A donor in an anisotropic sheet and a parabolic channel

The masses along x and y are 1 and 0.2. In effective atomic units H = ½p_x² + 2.5p_y² + (5/32)y² − 1/r. Enclose E, the lowest level with odd parity under x → −x and even parity under y → −y, in the 2D continuum.

Bounds are rounded outwards (lower ones down, upper ones up). Gaps and percentages come from the printed numbers.

Without the attraction the spectrum starts at E₀ = 0.625, the zero-point energy of the well.

Lowering every inverse mass to 1 and dropping the harmonic term leaves a Coulomb level with n = 3/2, so E ≥ −1/(2·1·1.5²) ≥ −0.2223. From above, the trial function r e^(−λr) with n, abs(m) = 3/2, 1 has ⟨H⟩ = λ² − (2/3)λ + (25/128)/λ², and λ = 0.77 gives E ≤ 0.4090.

To prove E ≥ ε, show that H − ε has no negative eigenvalue. For a share t of the kinetic energy, write H − ε = [t(p² + λ²)/2 − 1/r] + W. The bracket is diagonal in the Sturmians, which are Coulomb functions with the common exponent λ and ⟨1/r⟩ = 1. Its entries are tλn − 1, with n = radial nodes + |m| + ½, so only the first few are negative. W is a sum of squares ‖Xψ‖². Projecting each Xψ on a few Sturmians can only lower it, and leaves a finite matrix (Bazley–Fox).

Take t = 1, λ = 0.58 and ε = 0.3317, so that W = 2|p_y − 0.25iy|² + 0.03125y² + 0.0001 in this sector, where |X|² means X†X. Drop the last term, which is positive. Let c₁ to c₈ be ψ's coefficients on (n, abs(m)) = (3/2, 1), (5/2, 1), (7/2, 1), (7/2, 3), (9/2, 1), (9/2, 3), (11/2, 1), (11/2, 3). The bracket is nonnegative on all others, and on these it gives
  −0.13c₁² + 0.45c₂² + 1.03c₃² + 1.03c₄² + 1.61c₅² + 1.61c₆² + 2.19c₇² + 2.19c₈².
Projected on n ≤ 7/2, the term in |p_y − 0.25iy|² adds
  0.3141(c₁ − 3.714c₂ + 4.996c₃ − 6.638c₄ − 2.803c₅ + 5.120c₆ + 0.5314c₇ − 1.148c₈)²
  + 0.001925(c₂ + 50.14c₃ − 0.03633c₄ − 56.86c₅ + 88.80c₆ + 14.27c₇ − 30.82c₈)².
The term in y² adds
  0.3003(c₁ − √3 c₂ + (√6/2)c₃ − (7√10/10)c₄ − (√10/10)c₅ + (√70/10)c₆)²
  + 0.6006(c₂ − (3√2/2)c₃ + (7√30/30)c₄ + (3√30/10)c₅ − (√210/6)c₆ − (√5/5)c₇ + (√210/15)c₈)².
The sum has the diagonal 0.484, 6.29, 16.9, 17.3, 12.0, 28.7, 2.79, 4.99. Eliminating c₈ down to c₁ gives the pivots 4.99, 2.45, 13.0, 2.19, 11.1, 1.54, 0.844, 0.015. With no negative pivots, E ≥ 0.3317.

Now every square is projected on n ≤ N + 1 and abs(m) ≤ max abs(m) + 1. The upper bound is Rayleigh–Ritz's on n ≤ N, with its own λ, and both are checked in interval arithmetic.
N | max abs(m) | functions | λ | t | lower | upper | gap/binding | seconds, given λ
3/2 | 1 | 1 | 0.95 | 0.5 | 0.335 | 0.410 | 0.27 | 0.06
5/2 | 2 | 2 | 1.2 | 0.33 | 0.3438 | 0.369 | 0.091 | 0.07
7/2 | 3 | 4 | 1.3 | 0.28 | 0.3461 | 0.359 | 0.047 | 0.08
11/2 | 5 | 9 | 1.5 | 0.22 | 0.34792 | 0.34883 | 0.0033 | 0.08
15/2 | 7 | 16 | 1.5 | 0.22 | 0.348117 | 0.34839 | 9.9e-4 | 0.08
21/2 | 10 | 30 | 2 | 0.13 | 0.348174 | 0.348199 | 9.0e-5 | 0.09
29/2 | 14 | 56 | 2 | 0.13 | 0.3481828 | 0.3481858 | 1.1e-5 | 0.1
41/2 | 18 | 108 | 2.5 | 0.085 | 0.34818455 | 0.348184847 | 1.1e-6 | 0.1
57/2 | 22 | 198 | 3 | 0.059 | 0.348184749 | 0.348184786 | 1.3e-7 | 0.3
The binding energy obeys 0.276815214 ≤ E₀ − E ≤ 0.276815251, and relative gaps use its lower end. The earlier lower bounds fall short of the best upper one by 206% (heaviest mass) and 6.0% (the worked projection).

At N = 29/2 and ε = 0.3481828, W = 0.435p_x² + 2.435|p_y − 0.25iy|² + 0.0040625y² + 0.0005672. Without the term in p_x², the bound is −0.15; without |p_y − 0.25iy|², the bound is 0.280; without y², the bound is 0.3406.

Keeping only the lowest angular momenta, at N = 29/2 and the same λ, with t searched afresh:
max abs(m) | its weight in ψ at N = 57/2 (uncertified) | lower | upper
1 | 0.98698 | 0.3457 | 0.359
3 | 0.01165 | 0.34795 | 0.3509
5 | 0.00128 | 0.348166 | 0.34844
7 | 7.9e-5 | 0.3481810 | 0.348225
9 | 8.6e-6 | 0.3481826 | 0.3481906

The best Ritz function's moments (uncertified), with the first trial's in brackets, are ⟨1/r⟩ ≈ 0.451 (0.513), ⟨x²⟩ ≈ 7.72 (6.32), ⟨y²⟩ ≈ 1.84 (2.11), ⟨p_x²⟩ ≈ 0.339 (0.445) and ⟨p_y²⟩ ≈ 0.137 (0.148).

Other levels, bounded the same way:
sector | level | lower | upper | level − E ≥ | ≤
even in x, even in y | 1 | −0.63160 | −0.63084 | −0.97979 | −0.97902

Varying the coefficient of y²:
coefficient of y² | E₀ | binding at least | at most
0.025 | 0.25 | 0.23222 | 0.23225
0.1 | 0.5 | 0.26550 | 0.26553
5/32 | 0.625 | 0.27681 | 0.27682
0.4 | 1 | 0.30113 | 0.30114